Orientation of ammonia alane in 80 kV/cm and 1000 GW/cm²

Treat ammonia alane (SMILES [NH3+][AlH3-]) as a rigid symmetric top with B = 8.806 GHz. A static field of 80 kV/cm acts on its dipole of 5.4 D, and a nonresonant laser of 1000 GW/cm², polarized along that field, acts on its polarizability anisotropy of 0.16 Å³ (B3LYP/def2-SVPD). The coupling is 0.5034 GHz per D·kV/cm and 0.3163 GHz per Å³·GW/cm². In units of B, rounded, with constants dropped and nuclear spin ignored,

H = J² − 24.7 cos θ − 5.75 cos²θ,

where θ is the angle between axis and field. The angular momentum J has projection M = 2 on the field and K = −1 on the axis. Bound the lowest energy E in this sector, and its ⟨cos θ⟩. All claims are about this model, not about experiment.

Bounds, including derived ones and the tabulated min U and max U, are rounded outwards (lower ones down, upper ones up). Slacks come from the printed numbers.

Put c = cos θ and write the state's θ dependence as (1 − c)^(3/2)(1 + c)^(1/2)f(c). Then H takes f to −(1 − c²)f″ + (2 + 6c)f′ + (6 − 24.7c − 5.75c²)f. Dropping the derivatives gives E ≥ −24.45, from c = 1. The field-free state f = 1 has ⟨c⟩ = −1/3 and ⟨c²⟩ = 5/21, so E ≤ 12.87.

For f = exp(∫W dc) the local energy is

U = 6 − 24.7c − 5.75c² + (2 + 6c)W − (1 − c²)(W′ + W²),

and Barta's inequalities put E between its least and greatest values on [−1, 1]. The least is concave in W, so finding a good polynomial W is a convex problem.

W = 3.3 gives U = 1.71 − 4.9c + 5.14c², with minimum 0.542 at c = 0.48.

W = 3.496 − 0.34c gives U ≈ 1.10998 − 2.02672c + 3.97642c² − 2.37728c³ + 0.1156c⁴, with minima 0.7860 at c = 0.38 and 0.7980 at c = 1.

W = 3.5987 − 0.6275c + 0.206c² gives U ≈ 0.87426 − 0.25843c + 1.34372c² − 2.60984c³ + 1.83398c⁴ − 0.25853c⁵ + 0.04244c⁶, with minima 0.8578 at c = 0.16 and 0.8578 at c = 0.66.

In the table, Ritz's upper bound uses a polynomial f of one degree more than W. Degree 25 gives E ≤ 0.86919007, which is 12.0 below the field-free state's energy. Slack is the distance from min U up to that bound, relative to 12.0. The moments are those of the dual optimum, an uncertified distribution on the lowest points of U.

degree of W | min U | slack | max U | Ritz | ⟨c⟩ | ⟨c²⟩ | time
0 | 0.54 | 2.7% | 12 | 5.8 | 0.494 | 0.244 | 30 ms
1 | 0.785 | 0.70% | 9.7 | 2.4 | 0.478 | 0.276 | 50 ms
2 | 0.857 | 0.10% | 7.3 | 1.18 | 0.475 | 0.284 | 70 ms
3 | 0.8654 | 0.032% | 6.0 | 0.908 | 0.475 | 0.285 | 90 ms
5 | 0.86886 | 0.0028% | 3.7 | 0.86936 | 0.475 | 0.286 | 100 ms
7 | 0.869147 | 0.00036% | 2.4 | 0.86919026 | 0.475 | 0.286 | 200 ms
10 | 0.8691874 | 2.2×10⁻⁵% | 1.31 | 0.86919007 | 0.475 | 0.286 | 500 ms

The state of degree 25 has ⟨c⟩ = 0.475 and ⟨c²⟩ = 0.286. Altogether 0.8691874 ≤ E ≤ 0.86919007, or about 7.654 GHz for ammonia alane. Barta's lower bound is closer than Ritz's upper one at degree 0, 1, 2 and 3. The constant W = 24.7/6 would make U flat, and the bound exact, if the cos²θ coupling were W² ≈ 16.9 in place of 5.75.

E is concave in the coupling x = 24.7 of cos θ, with slope −⟨cos θ⟩. Lower bounds on either side (each from its own W), with the Ritz bound at x (rounded up), therefore enclose the slope. W of degree 0 gives E ≥ 4.9 at x = 14.7 and E ≥ −4.8 at 34.7, so (4.9 − 0.9)/10 ≤ ⟨cos θ⟩ ≤ (0.9 + 4.8)/10, or 0.40 ≤ ⟨cos θ⟩ ≤ 0.57. W of degree 1 gives E ≥ 2.17 at x = 21.7 and E ≥ −0.69 at 27.7, so (2.17 − 0.87)/3 ≤ ⟨cos θ⟩ ≤ (0.87 + 0.69)/3, or 0.433 ≤ ⟨cos θ⟩ ≤ 0.520. W of degree 10 gives E ≥ 0.883434 at x = 24.67 and E ≥ 0.85493 at 24.73, so (0.883434 − 0.869191)/0.03 ≤ ⟨cos θ⟩ ≤ (0.869191 − 0.85493)/0.03, or 0.47476 ≤ ⟨cos θ⟩ ≤ 0.47537. The mean dipole of ammonia alane along the field is between 2.5637 and 2.5670 D.

Gaps and ratios use the printed bounds unless stated. Intermediate decimals and uncertified values are each rounded from full precision. The final lower bound is the table's at degree 10.